A renormalized lower bound for the self-dual ANNNI chain

Each site n ∈ ℤ has a spin ½, with Pauli matrices Xₙ, Yₙ, Zₙ, and

H = Σₙ [−XₙXₙ₊₁ − Zₙ − ZₙZₙ₊₁ − XₙXₙ₊₂].

Bound the ground-state energy per site, e, by consistent marginals that a matrix-product tensor compresses.

Bounds are rounded outwards (lower ones down, upper ones up). Gaps come from the printed numbers.

Take the matrix-product state with A(↑) = [[6, −1], [−1, 3]] and A(↓) = [[−3, −2], [−2, 0]]. On the entries 11, 12, 22 of a symmetric M, its transfer map M → ΣAMAᵀ is [[45, 0, 5], [0, 23, −3], [5, −6, 9]], with leading eigenvalue 45.70. Contracting with the fixed point [[0.878, −0.016], [−0.016, 0.122]] (shown rounded) on both sides gives ⟨XₙXₙ₊₁⟩ = 0.67628, ⟨Zₙ⟩ = 0.58488, ⟨ZₙZₙ₊₁⟩ = 0.49540 and ⟨XₙXₙ₊₂⟩ = 0.60631, so e ≤ −2.3628. Bond dimension χ = 32 gives e ≤ −2.3701. The best product state found has −2.2500, which puts the correlation energy at about 0.1201. Gaps to −2.3701, in brackets below, are fractions of that.

Minimizing the energy over density matrices of a window whose left and right marginals agree gives e ≥ −2.667 on 3 sites (247%), −2.530 on 4 (133%), −2.465 on 5 (79%), −2.435 on 6 (54%), −2.417 on 7 (39%) and −2.406 on 8 (30%), the last in 14 s.

Beyond six sites, keep only ω = (1⊗W⊗1)ρ(1⊗W⊗1)ᵀ, of side 4χ², where W sends the inner spins to the product of their matrices: ↑↑ → [[37, −9], [−9, 10]], ↑↓ → [[−16, −12], [−3, 2]], ↓↑ → [[−16, −3], [−12, 2]], ↓↓ → [[13, 6], [6, 4]], and so on. If R and L multiply in one more spin's matrix on the right and on the left, the next length's ω′ ⪰ 0 has tr_right ω′ = (1⊗R)ω(1⊗R)ᵀ and tr_left ω′ = (L⊗1)ω(L⊗1)ᵀ. The state is also averaged over the rotation by π about z, which the six-site ρ must respect. The true state meets all these conditions whatever the tensor, so each entry below is a lower bound on e. A column ends when it stalls, closes the gap or reaches a preset length.

sites | side of ρ | the tensor above | a χ = 3 tensor with energy −2.3688 | a χ = 4 tensor with energy −2.3692
8 | 256 | −2.406 (30%), 0.3 s | −2.406 (30%), 0.6 s | −2.406 (30%), 3 s
12 | 4096 | −2.387 (14%), 0.4 s | −2.386 (13%), 2 s | −2.386 (13%), 17 s
16 | 65536 | −2.381 (9.1%), 0.5 s | −2.3789 (7.3%), 3 s | −2.3787 (7.2%), 30 s
24 | 2²⁴ | −2.3777 (6.3%), 0.8 s | −2.3744 (3.6%), 6 s | −2.3741 (3.3%), 58 s
32 | 2³² | −2.3772 (5.9%), 1 s | −2.3729 (2.3%), 8 s | not run

Compression leaves a gap of 0.0028 at best in this table, 13 times smaller than the 0.0359 of eight full sites. A random χ = 2 tensor gives −2.407 (31%) on 12 sites. Altogether −2.3729 ≤ e ≤ −2.3701. The lower bound comes from the table's entry for 32 sites and χ = 3, and the upper from the state with χ = 32, by separate certificates that are not printed.

uncertified mean | optimum on 32 sites, χ = 3 | a trial state of large χ
XₙXₙ₊₁ | 0.6285 | 0.6313
Zₙ | 0.6336 | 0.6306
ZₙZₙ₊₁ | 0.5578 | 0.5537
XₙXₙ₊₂ | 0.5529 | 0.5546